Proving Temple's hypothesis for ¹Σ⁺, ³Σ⁺ and ³Π in LiH₂³⁺ (line with spacings R and 5R/4, R = 1.25 bohr)

Two electrons move in the continuum around fixed nuclei: H(1), H(2) and Li lie on a line in that order, with spacings R and 5R/4, where R = 1.25. In atomic units Ĥ = h₁ + h₂ + 1/r₁₂, with h = −∇²/2 − 1/r_H(1) − 1/r_H(2) − 3/r_Li. Energies omit the nuclear repulsion, 1/1.25 + 3/1.5625 + 3/2.8125 ≈ 3.787. The point group is C∞v, of whose rotations about the z axis only multiples of 45° are used to sort the states. In each of the sectors ¹Σ⁺ (totally symmetric), ³Σ⁺ and ³Π (transforming like x), the levels are E₀ ≤ E₁ ≤ …, with each multiplet counted once. How much repulsion must a bound on E₁ keep for Temple's inequality to bound E₀?

Bounds are rounded outwards (lower ones and ρ down, upper ones up). Gaps and widths come from the printed numbers, and the gaps are rounded up.

For a normalized ψ of K symmetrized correlated Gaussians, λ = ⟨Ĥ⟩ is an upper bound and r = (Ĥ − λ)ψ is the residual. If λ < ρ ≤ E₁, then (Ĥ − E₀)(Ĥ − ρ) ≥ 0, which gives Temple's E₀ ≥ λ − ‖r‖²/(ρ − λ). Even with half its kinetic energy, h is certified to stay above −10.9. So with T the electrons' kinetic energy and any s > 0, Ĥ + c ≥ (T + s)/2 for c = 21.8 + s/2. Dividing the product by Ĥ + c discounts the residual's short wavelengths, and gives the weighted bound E₀ ≥ λ − μ(ρ + c)/(ρ − λ) for a certified μ ≥ 2⟨r|(T + s)⁻¹|r⟩. Both norms are rounded up far enough to cover the rounding of λ.

The states of h below −0.607 are counted by the eigenvalues above 1 of its Birman–Schwinger kernel. Expanding that in 1950 Sturmians, with a bound on the rest, shows that eigenvalue number 30 is at most 0.985, so there are only 29: 9×σ + 6×π + 3×δ + φ. Gaussian orbitals |i⟩ approximate those, and 4×σ + 2×π more, marked °, allow for correlation. Bounds on their residuals prove h ≥ Σ eᵢ|i⟩⟨i| − 0.607(1 − P), where P projects on all 37. These are the main ones used below, with their radius about the centre of charge, their mean inverse distance from each kind of centre (which shows where they sit) and their e:

orbital | √⟨r²⟩ | ⟨1/r_H(1)⟩ | ⟨1/r_H(2)⟩ | ⟨1/r_Li⟩ | e
1σ | 1.02 | 0.36 | 0.66 | 2.98 | −5.507
2σ | 1.33 | 0.82 | 1.38 | 0.71 | −2.867
1π | 1.70 | 0.39 | 0.60 | 0.79 | −2.023
3σ | 2.06 | 1.00 | 0.72 | 0.61 | −1.872
4σ | 2.3 | 0.35 | 0.43 | 0.80 | −1.775
2π | 2.4 | 0.50 | 0.54 | 0.49 | −1.353
5σ | 2.8 | 0.41 | 0.60 | 0.44 | −1.302
3π | 3.6 | 0.26 | 0.35 | 0.40 | −1.033
6σ | 3.7 | 0.42 | 0.40 | 0.40 | −0.934
7σ | 3.9 | 0.32 | 0.33 | 0.40 | −0.927
4π | 3.6 | 0.37 | 0.34 | 0.34 | −0.832
5π | 4.7 | 0.28 | 0.30 | 0.28 | −0.758
10σ° | 2.3 | 0.42 | 0.67 | 1.50 | −0.459
7π° | 2.6 | 0.43 | 0.75 | 0.94 | −0.204

Without repulsion a configuration has its bare energy, the sum of its e. A state with an electron outside P is only known to lie above −5.507 − 0.607 = −6.114, a ceiling on every bound from these orbitals. Bazley's projection restores part of the repulsion: by Cauchy–Schwarz, 1/r₁₂ is at least the operator that is (Q r₁₂ Q)⁻¹ on a set Q of configurations and 0 elsewhere, so that replacement lowers every level. A bound is set either by an eigenvalue of the matrix inside Q or by something left outside. Q starts from the lowest two configurations. Each later step adds the lowest one outside if that holds the bound down, and otherwise the one that gains most at that step. The first few give a certificate: with their bare energies D on a diagonal and a rounded matrix M ≥ Q r₁₂ Q, completing squares in D + M⁻¹ − x leaves as many negative ones as there are eigenvalues below x. That is done with the exact M⁻¹ and shown rounded, without terms under 0.0005, and rounding M and x can leave it a little below the table's row for the same configurations. The conclusions use each table's last row, and not these short certificates. Each table also shows how far below λ the two bounds on E₀ fall with that ρ, rounded up.

¹Σ⁺ has 13·14/2 (σ⊗σ) + 8·9/2 (π⊗π) + 3·4/2 (δ⊗δ) + 1·2/2 (φ⊗φ) = 134 configurations. With K = 256 (48 s), λ = −9.30803502, ‖r‖² = 0.299, s = 5, c = 24.3 and μ = 5.31×10⁻⁷.

added to Q | its bare energy | ρ set by | ρ | ρ − λ | Temple gap | weighted gap
nothing |  | 1σ 2σ | −8.374 | 0.93403502 | 0.321 | 0.00000906
(1σ)² | −5.507 − 5.507 = −11.014 | 1σ 2σ | −8.374 | 0.93403502 | 0.321 | 0.00000906
1σ 2σ | −5.507 − 2.867 = −8.374 | Q's matrix | −7.810 | 1.49803502 | 0.200 | 0.00000585
1σ 3σ | −5.507 − 1.872 = −7.379 | Q's matrix | −7.787 | 1.52103502 | 0.197 | 0.00000577
1σ 10σ° | −5.507 − 0.459 = −5.966 | Q's matrix | −7.781 | 1.52703502 | 0.196 | 0.00000575
1σ 6σ | −5.507 − 0.934 = −6.441 | Q's matrix | −7.773 | 1.53503502 | 0.195 | 0.00000572
(2σ)² | −2.867 − 2.867 = −5.734 | Q's matrix | −7.770 | 1.53803502 | 0.195 | 0.00000571
all 134 |  | Q's matrix | −7.745 | 1.56303502 | 0.192 | 0.00000563

Dropping the repulsion already gives ρ > λ. For the first three, with x = −7.788:

rows of M | rows of M⁻¹, to four decimals | diagonal of D + M⁻¹ − x
0.736  −0.143  −0.022 | 1.3837  0.1222  0.0430 | −1.8423
−0.143  1.821  −0.575 | 0.1222  0.6060  0.1497 | 0.0200
−0.022  −0.575  2.345 | 0.0430  0.1497  0.4636 | 0.8726

The quadratic form is about −1.842(v₁ − 0.066v₂ − 0.023v₃)² + 0.874(v₃ + 0.175v₂)² + 0.0015v₂². Outside Q nothing is below 1σ 4σ at −7.282, so E₁ ≥ −7.788, against the table's −7.787.

³Σ⁺ has 13·12/2 (σ⊗σ) + 8·7/2 (π⊗π) + 3·2/2 (δ⊗δ) = 109 configurations. With K = 256 (47 s), λ = −7.7942495, ‖r‖² = 0.294, s = 5, c = 24.3 and μ = 2.59×10⁻⁶.

added to Q | its bare energy | ρ set by | ρ | ρ − λ | Temple gap | weighted gap
nothing |  | 1σ 3σ | −7.379 | 0.4152495 | 0.709 | 0.0001056
1σ 2σ | −5.507 − 2.867 = −8.374 | 1σ 3σ | −7.379 | 0.4152495 | 0.709 | 0.0001056
1σ 3σ | −5.507 − 1.872 = −7.379 | 1σ 4σ | −7.282 | 0.5122495 | 0.574 | 0.0000861
1σ 4σ | −5.507 − 1.775 = −7.282 | Q's matrix | −6.929 | 0.8652495 | 0.340 | 0.0000520
1σ 6σ | −5.507 − 0.934 = −6.441 | Q's matrix | −6.915 | 0.8792495 | 0.335 | 0.0000513
1σ 10σ° | −5.507 − 0.459 = −5.966 | Q's matrix | −6.901 | 0.8932495 | 0.330 | 0.0000505
1σ 7σ | −5.507 − 0.927 = −6.434 | Q's matrix | −6.899 | 0.8952495 | 0.329 | 0.0000504
all 109 |  | Q's matrix | −6.883 | 0.9112495 | 0.323 | 0.0000496

Dropping the repulsion already gives ρ > λ. For the first three, with x = −6.929:

rows of M | rows of M⁻¹, to four decimals | diagonal of D + M⁻¹ − x
1.891  −0.515  0.078 | 0.5618  0.1195  −0.0094 | −0.8832
−0.515  2.404  −0.213 | 0.1195  0.4455  0.0439 | −0.0045
0.078  −0.213  1.951 | −0.0094  0.0439  0.5177 | 0.1647

The quadratic form is about −0.883(v₁ − 0.135v₂ + 0.011v₃)² + 0.165(v₃ + 0.258v₂)² + 0.0006v₂². Outside Q nothing is below 1σ 5σ at −6.809, so E₁ ≥ −6.929.

³Π has 13·8 (σ⊗π) + 8·3 (π⊗δ) + 3·1 (δ⊗φ) = 131 configurations. With K = 256 (76 s), λ = −6.881744, ‖r‖² = 0.356, s = 5, c = 24.3 and μ = 8.46×10⁻⁶. This ψ also reaches ³Φ, which Bazley's bound puts above −6.114.

added to Q | its bare energy | ρ set by | ρ | ρ − λ | Temple gap | weighted gap
nothing |  | 1σ 2π | −6.860 | 0.021744 | 16.4 | 0.006786
1σ 1π | −5.507 − 2.023 = −7.530 | 1σ 2π | −6.860 | 0.021744 | 16.4 | 0.006786
1σ 2π | −5.507 − 1.353 = −6.860 | 1σ 3π | −6.540 | 0.341744 | 1.05 | 0.000440
1σ 3π | −5.507 − 1.033 = −6.540 | Q's matrix | −6.457 | 0.424744 | 0.839 | 0.000356
1σ 5π | −5.507 − 0.758 = −6.265 | Q's matrix | −6.451 | 0.430744 | 0.827 | 0.000351
1σ 7π° | −5.507 − 0.204 = −5.711 | Q's matrix | −6.443 | 0.438744 | 0.812 | 0.000345
1σ 4π | −5.507 − 0.832 = −6.339 | Q's matrix | −6.439 | 0.442744 | 0.805 | 0.000342
all 131 |  | Q's matrix | −6.430 | 0.451744 | 0.789 | 0.000335

Dropping the repulsion already gives ρ > λ. For the first three, with x = −6.458:

rows of M | rows of M⁻¹, to four decimals | diagonal of D + M⁻¹ − x
1.690  −0.333  −0.399 | 0.6226  0.0727  0.0701 | −0.4494
−0.333  2.626  0.233 | 0.0727  0.3917  −0.0188 | −0.0103
−0.399  0.233  3.303 | 0.0701  −0.0188  0.3125 | 0.2305

The quadratic form is about −0.449(v₁ − 0.162v₂ − 0.156v₃)² + 0.241(v₃ − 0.031v₂)² + 0.0012v₂². Outside Q nothing is below 1σ 4π at −6.339, so E₁ ≥ −6.458, against the table's −6.457.

Below, E₀ is enclosed by λ and the smallest gap. Separate Ritz calculations bound E₁ from above. The width of E₀'s enclosure is given relative to the ionization energy (the ion's ground energy, from a separate trial function, less this level's upper bound: −5.506 + 9.308 = 3.802 for ¹Σ⁺, −5.506 + 7.794 = 2.288 for ³Σ⁺, −5.506 + 6.881 = 1.375 for ³Π).

sector | leading configurations of E₀ → E₁ (uncertified) | E₀ | width | E₁ | E₁ − E₀
¹Σ⁺ | (1σ)² (96%) → 1σ 2σ (92%) | [−9.30804065, −9.30803502] | 0.00015% | [−7.745, −7.721] | [1.563, 1.588]
³Σ⁺ | 1σ 2σ (97%) → 1σ 3σ (85%) | [−7.7942991, −7.7942495] | 0.0022% | [−6.883, −6.860] | [0.911, 0.935]
³Π | 1σ 1π (92%) → 1σ 2π (87%) | [−6.882079, −6.881744] | 0.024% | [−6.43, −6.414] | [0.451, 0.469]

The lowest triplet is ³Σ⁺, as the same methods give ³Π ≥ −6.882079, ³Δ ≥ −6.273 and at least −6.114 in every other sector.